Exactly solvable pieces for the SU(3) Heisenberg model on the kagome lattice with fully connected hexagons, J = (1, 1/3, 1/2)

SU(3) spins, each with three colours, sit on the infinite kagome lattice with fully connected hexagons. Its 2D cell has three sites (A1 to A3), and A2(0,−1) is A2 shifted by (0,−1) cells. Each cell's 15 bonds form three symmetry classes:
class 1, J₁ = 1: A1–A2, A1–A2(0,−1), A1–A3, A1–A3(1,−1), A2–A3, A2–A3(1,0) (making a connected net)
class 2, J₂ = 1/3: A1–A2(−1,0), A1–A2(1,−1), A1–A3(1,0), A1–A3(0,−1), A2–A3(0,1), A2–A3(1,−1) (second neighbours, making separate nets)
class 3, J₃ = 1/2: A1–A1(1,0), A2–A2(1,−1), A3–A3(0,1) (diameters of the hexagons, making chains)
H = Σ J Pᵢⱼ counts each bond once, and Pᵢⱼ swaps two sites' colours. Bound the ground-state energy per site, e.

Decimal bounds are rounded outwards (lower ones down, upper ones up). Gaps and percentages come from the printed numbers.

Let pₖ be the mean of ⟨P⟩ over class k. The classes have 2, 2 and 1 bonds per site, so e = 2p₁ + (2/3)p₂ + (1/2)p₃. An operator inequality on a small piece, averaged over its symmetry copies, constrains p₁, p₂ and p₃ in any state. Minimizing e under such constraints gives a lower bound. A piece's sites are numbered as listed. The sum C of all swaps within a set equals Σ (column − row) over the boxes of its Young diagram, which has at most three rows, and subsets' diagrams combine by the Littlewood–Richardson rule. Diagrams are given by row lengths, in the order of the C terms.

Single bonds allow −1 ≤ p₁, p₂, p₃ ≤ 1, so e ≥ −19/6, with the optimum p = (−1, −1, −1).

Stars.
(a) On the four-arm star {A1, A2, A3, A2(0,−1), A3(1,−1)}, P₁₂+P₁₃+P₁₄+P₁₅ = C(1…5) − C(2…5) has minimum −2, at [2,2,1] [2,2] (C = −2, 0) and [3,1,1] [3,1] (C = 0, 2), and next −1, at [4,1] [4] (C = 5, 6). Its four bonds of class 1 give 4p₁ ≥ −2, which the last optimum's −4 violates.
(b) On the six-arm star {A1, A2, A3, A1(1,0), A1(−1,0), A2(0,−1), A3(1,−1)}, P₁₂+P₁₃+P₁₄+P₁₅+P₁₆+P₁₇ = C(1…7) − C(2…7) has minimum −2, at [3,3,1] [3,3] (C = 1, 3), [4,2,1] [4,2] (C = 3, 5) and [5,1,1] [5,1] (C = 7, 9), and next −1. Its bonds 1–2, 1–3, 1–6, 1–7 (class 1) and 1–4, 1–5 (class 3) give 4p₁ + 2p₃ ≥ −2, which the last optimum's −6 violates.
(c) On the eight-arm star {A1, A2, A3, A2(−1,0), A2(0,−1), A3(1,0), A3(0,−1), A2(1,−1), A3(1,−1)}, P₁₂+P₁₃+P₁₄+P₁₅+P₁₆+P₁₇+P₁₈+P₁₉ = C(1…9) − C(2…9) has minimum −2, at [4,4,1] [4,4] (C = 6, 8), [5,3,1] [5,3] (C = 8, 10), [6,2,1] [6,2] (C = 12, 14) and others, and next −1. Its bonds 1–2, 1–3, 1–5, 1–9 (class 1) and 1–4, 1–6, 1–7, 1–8 (class 2) give 4p₁ + 4p₂ ≥ −2, which the last optimum's −8 violates.
By (a), (b) and (c), e = (1/12)(4p₁) + (1/4)(4p₁ + 2p₃) + (1/6)(4p₁ + 4p₂) ≥ −1/6 − 1/2 − 1/3 = −1, now at p = (−1/2, 0, 0).

Simplices.
(d) On the tetrahedron {A1, A2, A1(1,0), A2(1,−1)}, P₁₂+P₁₃+P₁₄+P₂₃+P₂₄+P₃₄ = C(1…4) has minimum −2, at [2,1,1], and next 0, at [2,2]. Its bonds 1–2, 3–4 (class 1), 1–4, 2–3 (class 2) and 1–3, 2–4 (class 3) give 2p₁ + 2p₂ + 2p₃ ≥ −2, which the last optimum's −1 satisfies.
They gain nothing, as p = (−1/2, 0, 0) still satisfies all 7 inequalities kept for these pieces. The others aren't listed here.

Complete multipartite pieces gain nothing, as p = (−1/2, 0, 0) still satisfies all 22 inequalities kept for these pieces, which aren't listed here.

Pieces with weighted inner bonds.
(e) On the 7-site piece {A1, A2, A3, A1(1,0), A3(1,0), A2(1,−1), A3(1,−1)}, 7P₁₂ + 4(P₁₃+P₁₄+P₁₅+P₁₆+P₁₇+P₂₃+P₂₄+P₂₅+P₂₆+P₂₇) + P₄₅+P₄₆+P₄₇+P₅₆+P₅₇+P₆₇ = 4C(1…7) − 4C(3…7) + C(4…7) + 3C(1,2) has minimum −9, at [3,2,2] [3,1,1] [2,1,1] [1,1] (C = −1, 0, −2, −1), [4,2,1] [4,1] [3,1] [1,1] (C = 3, 5, 2, −1), [5,1,1] [5] [4] [1,1] (C = 7, 10, 6, −1) and others, and next −7. Its eight class-1, six class-2 and three class-3 bonds, counted with their weights, give 26p₁ + 18p₂ + 9p₃ ≥ −9, which the last optimum's −13 violates.
By (a), (b) and (e), e = (19/108)(4p₁) + (1/12)(4p₁ + 2p₃) + (1/27)(26p₁ + 18p₂ + 9p₃) ≥ −19/54 − 1/6 − 1/3 = −23/27, now at p = (−1/2, 2/9, 0).

Trial states give upper bounds.
A group of n sites, antisymmetrized in n colours, has P = −1 inside. Between groups of n and m sites with s colours in common, ⟨P⟩ = s/(nm).
Colour {A1, A3} with 1,2, {A2, A3(1,0)} with 1,3, {A1(0,1), A2(0,1)} with 2,3, {A3(0,1), A2(−1,1)} with 1,2, {A1(0,2), A3(0,2)} with 1,3 and {A1(0,3), A2(0,3)} with 2,3, and repeat by (2,−2) and (1,1). Then p₁ = (6 × (−1) + 18 × 1/4)/24 = −1/16, p₂ = (18 × 1/4 + 6 × 1/2)/24 = 5/16 and p₃ = (8 × 1/4 + 4 × 1/2)/12 = 1/3, so e ≤ 1/4 = 0.25.
Colour {A1, A2, A3} with 1,2,3, and repeat in every cell. Then p₁ = (3 × (−1) + 3 × 1/3)/6 = −1/3, p₂ = 1/3 and p₃ = 1/3, so e ≤ −5/18 < −0.2777.
Random colours have e = 19/18, and the second state gains 4/3 on that.

Each row keeps the pieces above it, except in the last column. Gaps run from the exact fractions above to the −5/18 of the second state, relative to that gain.
pieces added | inequalities kept for these pieces (the strongest for each left side) | e ≥ | gap | e ≥ from these and single bonds
single bonds | 6 | −3.1667 | 217% | −3.1667
stars | 21 | −1.0000 | 54% | −1.0000
simplices | 7 | −1.0000 | 54% | −1.8334
complete multipartite pieces | 22 | −1.0000 | 54% | −1.1667
pieces with weighted inner bonds | 326 | −0.8519 | 43% | −0.9928
The last column also rests on:
  3p₁ + 2p₂ + p₃ ≥ −2, from equal weights on the tetrahedron {A1, A3, A1(−1,0), A2(−1,0)}
  3p₁ + p₂ ≥ −2, from equal weights on the square {A1, A2, A3, A3(1,0)} (opposite corners first)
  6p₁ + 3p₃ ≥ −3, from equal weights on the complete bipartite graph of 3 + 3 sites {A1, A2(−1,0), A3(0,−1), A3, A1(−1,0), A2(0,−1)}
  5p₁ + 3p₂ + p₃ ≥ −3, from equal weights on the complete multipartite graph of 1 + 1 + 4 sites {A1, A2, A3, A1(1,0), A3(1,0), A3(1,−1)}
  7p₁ + p₂ ≥ −4, from weights 2 (3–4, 3–5) and 1 (1–2, 1–3, 1–4, 1–5) on the 5-site piece {A1, A2(0,−1), A3, A2, A2(−1,0)}
  12p₁ − 3p₂ + 6p₃ ≥ −9, from weights 3 (1–3, 1–4, 1–5, 2–3, 2–4, 2–5) and −1 (3–4, 3–5, 4–5) on the triangular bipyramid {A1, A2(−1,0), A3, A1(−1,0), A2(0,−1)}
  for simplices, e = (7/6)p₁ + (1/6)(2p₁ + 2p₂ + 2p₃) + (1/6)(3p₁ + 2p₂ + p₃) ≥ −7/6 − 1/3 − 1/3 = −11/6
  for complete multipartite pieces, e = (1/6)(3p₁ + p₂) + (1/9)(6p₁ + 3p₃) + (1/6)(5p₁ + 3p₂ + p₃) ≥ −1/3 − 1/3 − 1/2 = −7/6
  for pieces with weighted inner bonds, e = (7/69)(7p₁ + p₂) + (2/69)(12p₁ − 3p₂ + 6p₃) + (5/138)(26p₁ + 18p₂ + 9p₃) ≥ −28/69 − 6/23 − 15/46 = −137/138
Of the inequalities kept in all rows together, 365 aren't printed above, as no bound in the table needs them.

So −0.8519 ≤ e ≤ −0.2777. The second state leaves slack 2/3 in (a), 4/3 in (b) and 28/3 in (e). Multiplied by 19/108, 1/12 and 1/27, that is 20.4%, 19.4% and 60.2% of the gap of 31/54. With e ≤ −5/18, single bonds and the lettered inequalities force −0.500 ≤ p₁ ≤ 0.188; p₂ ≥ −0.563.

Varying J₃ alone also uses:
  5p₁ + 5p₂ + 8p₃ ≥ −6, from weights 3 (1–2, 1–3, 1–4, 1–5) and 2 (3–4, 3–5, 4–5) on the 5-site piece {A1, A1(−1,0), A2, A1(1,0), A2(1,−1)}
The bound is then a broken line:
J₃ | optimal p | e ≥
0 to 1/3 | (−1/2, 0, 4/9) | −1 + (4/9)J₃
1/3 to 23/27 | (−1/2, 2/9, 0) | −23/27
23/27 to 26/15 | (−18/119, 8/119, −83/119) | −92/357 − (83/119)J₃
26/15 to 2 | (0, 2/5, −1) | 4/15 − J₃